One electron on the bare nuclei of C₃H₇NO₂ (SMILES NC(=O)CCO)

The 13 nuclei of C₃H₇NO₂ are fixed by this idealized Z-matrix, in bohr and degrees:
N1
C2 N1 2.6
O3 C2 2.3 N1 122
C4 C2 2.85 N1 115 O3 180
C5 C4 2.85 C2 111 N1 −65
O6 C5 2.7 C4 110 C2 75
H7 N1 1.9 C2 117 O3 −10
H8 N1 1.9 C2 118 O3 −160
H9 C4 2.05 C2 108 N1 175
H10 C4 2.05 C2 108 N1 55
H11 C5 2.05 C4 112 C2 −45
H12 C5 2.05 C4 110 C2 −165
H13 O6 1.85 C5 107 C4 175
One nonrelativistic electron in ℝ³ has H = −½Δ − Σ Zᵢ/rᵢ in atomic units. We enclose the deepest levels of this ion, C₃H₇NO₂⁴⁷⁺.

Bounds are rounded outwards (lower ones down, upper ones up). Percentages come from the printed numbers.

Near a nucleus Z, the other 12 attract by Φ + U₁ + U₂ + …, where the multipole Uₗ has the angular mean square (Mₗrˡ)²/(2l+1), so M₁ is the field. Its 1s level should be near e = −Z²/2 − Φ. Distances are shown rounded, but all sums use them unrounded.
N1: Φ = 6/2.6 + 8/4.29 + 6/4.60 + 6/5.66 + 8/5.45 + 2×1/1.9 + 1/6.29 + 1/5.01 + 1/6.02 + 1/7.62 + 1/7.07 ≈ 9.856, so e ≈ −34.356. The fields, 0.89 from C2, 0.44 from O3, 0.28 from C4, 0.28 from H7 and 8 more, combine to M₁ = 1.56; M₂ = 0.452 and M₃ = 0.231.
C2: Φ = 7/2.6 + 8/2.3 + 6/2.85 + 6/4.70 + 8/5.75 + 1/3.85 + 1/3.87 + 2×1/3.99 + 1/5.01 + 1/6.45 + 1/7.38 ≈ 12.454, so e ≈ −30.454. The fields, 1.5 from O3, 1.0 from N1, 0.74 from C4, 0.27 from C5 and 8 more, combine to M₁ = 0.281; M₂ = 0.784 and M₃ = 0.433.
O3: Φ = 7/4.29 + 6/2.3 + 6/4.53 + 6/6.43 + 8/7.87 + 1/4.70 + 1/5.91 + 1/4.74 + 1/5.85 + 1/6.26 + 1/8.01 + 1/9.39 ≈ 8.668, so e ≈ −40.668. The fields, 1.1 from C2, 0.38 from N1, 0.29 from C4, 0.14 from C5 and 8 more, combine to M₁ = 2.10; M₂ = 0.621 and M₃ = 0.226.
C4: Φ = 7/4.60 + 2×6/2.85 + 8/4.53 + 8/4.55 + 1/6.32 + 1/4.84 + 2×1/2.05 + 1/4.09 + 1/4.04 + 1/6.12 ≈ 11.253, so e ≈ −29.253. The fields, 0.74 from C2, 0.74 from C5, 0.39 from O3, 0.39 from O6 and 8 more, combine to M₁ = 1.31; M₂ = 0.256 and M₃ = 0.238.
C5: Φ = 7/5.66 + 6/4.70 + 8/6.43 + 6/2.85 + 8/2.7 + 1/7.28 + 1/5.10 + 2×1/4.03 + 2×1/2.05 + 1/3.69 ≈ 10.902, so e ≈ −28.902. The fields, 1.1 from O6, 0.74 from C4, 0.27 from C2, 0.24 from H11 and 8 more, combine to M₁ = 1.35; M₂ = 0.298 and M₃ = 0.273.
O6: Φ = 7/5.45 + 6/5.75 + 8/7.87 + 6/4.55 + 6/2.7 + 1/7.02 + 1/4.06 + 1/6.29 + 1/4.80 + 1/3.86 + 1/3.88 + 1/1.85 ≈ 8.700, so e ≈ −40.700. The fields, 0.82 from C5, 0.29 from H13, 0.29 from C4, 0.24 from N1 and 8 more, combine to M₁ = 1.44; M₂ = 0.373 and M₃ = 0.164.

Cutting space into disjoint balls and their exterior, with Neumann conditions, lowers every level. For a nucleus alone in a ball of radius d, the slopes of hydrogen's regular s and p solutions at Zd give floors, in units of Z²: O (d = 1) has its first two levels above −0.501×64 and −0.159×64; N (d = 0.8) has its first two levels above −0.503×49 and −0.181×49; C (d = 0.8) has its first two levels above −0.509×36 and −0.193×36; H (d = 0.5) has no level under −3.056. In C2's ball the others attract by at most Σ Z/(distance − 0.8) ≈ 7/1.8 + 8/1.5 + 6/2.05 + 6/3.90 + 8/4.95 + 1/3.05 + 1/3.07 + 2×1/3.19 + 1/4.21 + 1/5.65 + 1/6.58, which rounds up to 17.2. The exterior's potential is harmonic, so it is lowest on some ball's surface. For each ball, here are that attraction, the floors under its first two levels, and the floor under the potential on its surface.
ball | others | first | second | surface
N1 | 12.9 | −37.6 | −21.8 | −21.7
C2 | 17.2 | −35.6 | −24.2 | −24.7
O3 | 12.2 | −44.3 | −22.4 | −20.2
C4 | 14.9 | −33.3 | −21.9 | −22.4
C5 | 14.5 | −32.9 | −21.5 | −22.0
O6 | 12.1 | −44.2 | −22.3 | −20.1
H8 (the worst H) | 14.5 | −17.6 | – | −16.5
So at most 6 levels lie under ρ = −24.7, set by C2's surface, and the ground energy is at least −44.3, against −1152 for the united atom.

With that count, Temple's lower bound lies about σ²/(−24.7 − e) under the energy of a trial function with variance σ². A plain 1s has σ² ≈ M₁²/Z² + 9M₂²/2Z⁴ + 45M₃²/Z⁶. The factor 1 + Σ Uₗ(1/(lZ²) + r/((l+1)Z)), over l ≤ L, cancels those multipoles and gains about 9M₁²/4Z⁴ + 15M₂²/2Z⁶ + 525M₃²/8Z⁸.
N1: σ² ≈ 1.56²/49 + 0.452²/534 + 0.231²/2614 ≈ 0.050, and with every remainder bounded it is at most 0.051, costing 0.051/9.66 = 0.0053. Polarizing gains 0.0023 + 1.3×10⁻⁵ + 6.1×10⁻⁷, and leaves σ² ≤ 0.00058, 7.5×10⁻⁵, 4.8×10⁻⁵ for L = 1, 2, 3.
C2: σ² ≈ 0.281²/36 + 0.784²/288 + 0.433²/1037 ≈ 0.0045, and with every remainder bounded it is at most 0.0047, costing 0.0047/5.75 = 0.00082. Polarizing gains 0.00014 + 9.9×10⁻⁵ + 7.3×10⁻⁶, and leaves σ² ≤ 0.0025, 0.00025, 2.7×10⁻⁵ for L = 1, 2, 3.
O3: σ² ≈ 2.10²/64 + 0.621²/910 + 0.226²/5825 ≈ 0.069, and with every remainder bounded it is at most 0.070, costing 0.070/16.0 = 0.0044. Polarizing gains 0.0024 + 1.1×10⁻⁵ + 2.0×10⁻⁷, and leaves σ² ≤ 0.00066, 6.1×10⁻⁵, 4.8×10⁻⁵ for L = 1, 2, 3.
C4: σ² ≈ 1.31²/36 + 0.256²/288 + 0.238²/1037 ≈ 0.048, and with every remainder bounded it is at most 0.049, costing 0.049/4.55 = 0.011. Polarizing gains 0.0030 + 1.1×10⁻⁵ + 2.2×10⁻⁶, and leaves σ² ≤ 0.00040, 0.00016, 8.6×10⁻⁵ for L = 1, 2, 3.
C5: σ² ≈ 1.35²/36 + 0.298²/288 + 0.273²/1037 ≈ 0.051, and with every remainder bounded it is at most 0.052, costing 0.052/4.20 = 0.012. Polarizing gains 0.0032 + 1.4×10⁻⁵ + 2.9×10⁻⁶, and leaves σ² ≤ 0.00053, 0.00019, 9.9×10⁻⁵ for L = 1, 2, 3.
O6: σ² ≈ 1.44²/64 + 0.373²/910 + 0.164²/5825 ≈ 0.033, and with every remainder bounded it is at most 0.033, costing 0.033/16.0 = 0.0021. Polarizing gains 0.0011 + 4.0×10⁻⁶ + 1.1×10⁻⁷, and leaves σ² ≤ 0.00022, 1.7×10⁻⁵, 1.1×10⁻⁵ for L = 1, 2, 3.

Lehmann's method treats the 6 functions together: if (H−λ)(H−ρ) is negative on the span of m of them, m levels lie between λ and ρ. Terms between sites are bounded by Cauchy–Schwarz. This and Ritz's upper bounds take 0.9 s of interval arithmetic. The table has each level's enclosure without polarization, its widths before rounding as L grows, and the best enclosure.
level | near | L=0 | widths at L=1, 2, 3 | best | width/Φ
1 | O6 | [−40.7021, −40.7000] | 1×10⁻⁵, 9×10⁻⁷, 6×10⁻⁷ | [−40.7011945, −40.7011938] | 8×10⁻⁶%
2 | O3 | [−40.6726, −40.6681] | 4×10⁻⁵, 3×10⁻⁶, 3×10⁻⁶ | [−40.670592, −40.670589] | 3×10⁻⁵%
3 | N1 | [−34.3615, −34.3561] | 6×10⁻⁵, 7×10⁻⁶, 4×10⁻⁶ | [−34.358499, −34.358493] | 6×10⁻⁵%
4 | C2 | [−30.45508, −30.45425] | 0.0004, 4×10⁻⁵, 6×10⁻⁶ | [−30.454502, −30.454495] | 6×10⁻⁵%
5 | C4 | [−29.264, −29.252] | 9×10⁻⁵, 3×10⁻⁵, 2×10⁻⁵ | [−29.25587, −29.25584] | 0.0003%
6 | C5 | [−28.915, −28.901] | 0.0001, 4×10⁻⁵, 2×10⁻⁵ | [−28.90512, −28.90509] | 0.0003%

The O levels spread over at least 0.0306, from O6 up to O3. The C levels spread over at least 1.54, from C2 up to C5. To more digits C5's e is in [−28.9019370, −28.9019369], so level 6 lies between 0.00315 and 0.00319 below it. The balls' −44.3 was 8.8% too low.